Four spin-½ electrons on Haldane's sphere at 2l = 7 with Coulomb repulsion, total spin 0

N = 4 spin-½ electrons share the 8 orbitals of one Landau level on a sphere, a finite shell with l = 7/2. That is the value 2l = (5/2) N − 3 of Halperin's singlet ν = 2/5 state. With n_m the number of pairs of angular momentum 2l − m (spin triplets for odd m, singlets otherwise), and Haldane's pseudopotentials V_m as coefficients,
H = 1.0012 n₀ + 0.5178 n₁ + 0.4028 n₂ + 0.3491 n₃ + 0.3187 n₄ + 0.3005 n₅ + 0.29 n₆ + 0.2851 n₇.
These are the rounded values for 1/r (in units of e²/εℓ) in the n = 0 Landau level, with r the chord in magnetic lengths ℓ and radius √(7/2). There is no neutralizing background. Bound the lowest energy E with total spin S = 0.

Bounds are rounded outwards (lower ones down, upper ones up), and the certificate's constant down. Gaps come from the printed numbers, and the shares of the excess are rounded to sum to 100%.

The 8 numbers n_m ≥ 0 sum to 6, of which S(S + 1)/2 + 3N(N − 2)/8 = 3 are triplets. Spread evenly over the pair states they give 3.129, the mean energy of all 336 states with S = S_z = 0. The best S = 0 vector in 72 occupation states (30 ms) gives E ≤ 2.168. Gaps to the upper bound are given as shares of the 0.961 gained below that mean.

Minimizing ⟨H⟩ over mean n_m, under conditions that every state obeys, bounds E from below. The rank-k density multipole has the square G_k = 4 + 2 Σ R_k(m) n_m ≥ 0, where the 6j symbol in R_k(m) = 8(−1)^m{7/2 7/2 7−m; 7/2 7/2 k} makes it a polynomial in x = (7 − m)(8 − m)/31.5 − 1: R₁ = x, R₂ = (63 x² + 2 x − 21)/40. The spin density gives G′_k = 12 + 2 (Σ_triplet − 3 Σ_singlet) R_k n_m ≥ 0.
With G₁ alone, the minimum 2.143 has n₂ = 5/3, n₃ = 3 and n₄ = 4/3, where R₁ ≈ −0.048, −0.365, −0.619 and G₁ = 0.
Each row gives the bound, and the multipole that its minimum violates most (relative to its constant term), both from unrounded n_m.
conditions | E ≥ | gap | worst multipole | time
G_k, k ≤ 1 | 2.143 | 2.6% | all ≥ 0 | <1 ms
all G_k, G′_k | 2.143 | 2.6% | all ≥ 0 | 2 ms
Onsager's choice, subtracting the potential's own multipole expansion, gives 1.554 (gap 64%).

A rounded certificate for the full linear program subtracts
0.074 G₁ − 0.007 (triplets − 3)
from H, leaving the constant −0.3170 and pair energies ≥ 0.4098. So E ≥ 6·0.4098 − 0.3170 ≥ 2.141. The best trial state's excess of 0.027 over that sits, by unrounded values, in n₅ (47%), n₇ (36%), n₁ (11%) and n₆ (3%), with the other 3% in smaller terms. The unrounded certificate, which isn't printed, proves the stronger 2.143.

For cubic O, O†O + OO† has no three-body part, so it constrains the n_m too. Its positivity for O = a†a†a† (T1: 16 blocks up to 3×3, 30 ms) leaves the bound as it is. Adding O = a†a†a (T2: 21 blocks up to 8×8, 90 ms) gives 2.152 (gap 1.7%). In all, 2.152 ≤ E ≤ 2.168, with the lower bound from the run with T2, whose own certificate isn't printed.

The mean n_m at each optimum, and the structure factor from all the unrounded n_m (uncertified):
m | x | spread evenly | linear program | + T1, T2 | best trial
0 | 0.78 | 1.25 | 0 | 0.00 | 7×10⁻⁵
1 | 0.33 | 1.39 | 0 | 0.00 | 0.04
2 | −0.05 | 0.92 | 1.67 | 2.02 | 2.51
3 | −0.37 | 0.96 | 3.00 | 2.68 | 1.98
4 | −0.62 | 0.58 | 1.33 | 0.79 | 0.45
5 | −0.81 | 0.54 | 0 | 0.32 | 0.68
6 | −0.94 | 0.25 | 0 | 0.19 | 0.04
7 | −1.00 | 0.11 | 0 | 0.00 | 0.30
G_k/4 for k = 1, …, 7, linear program: 0, 0.10, 1.91, 1.25, 0.62, 0.95, 1.05.
+ T1, T2: 0.00, 0.19, 1.66, 1.41, 0.84, 0.80, 1.01.
Best trial: 0.00, 0.35, 1.31, 1.61, 1.03, 0.97, 0.70.

The same conditions, spin by spin:
S | E ≥ | E ≤
0 | 2.152 | 2.168
1 | 2.155 | 2.211
2 | 2.195 | 2.246
The ground state must have S = 0 or 1. A Zeeman term −B S_z forces S = 2 when B > 0.091, and can't when 0 ≤ B < 0.013.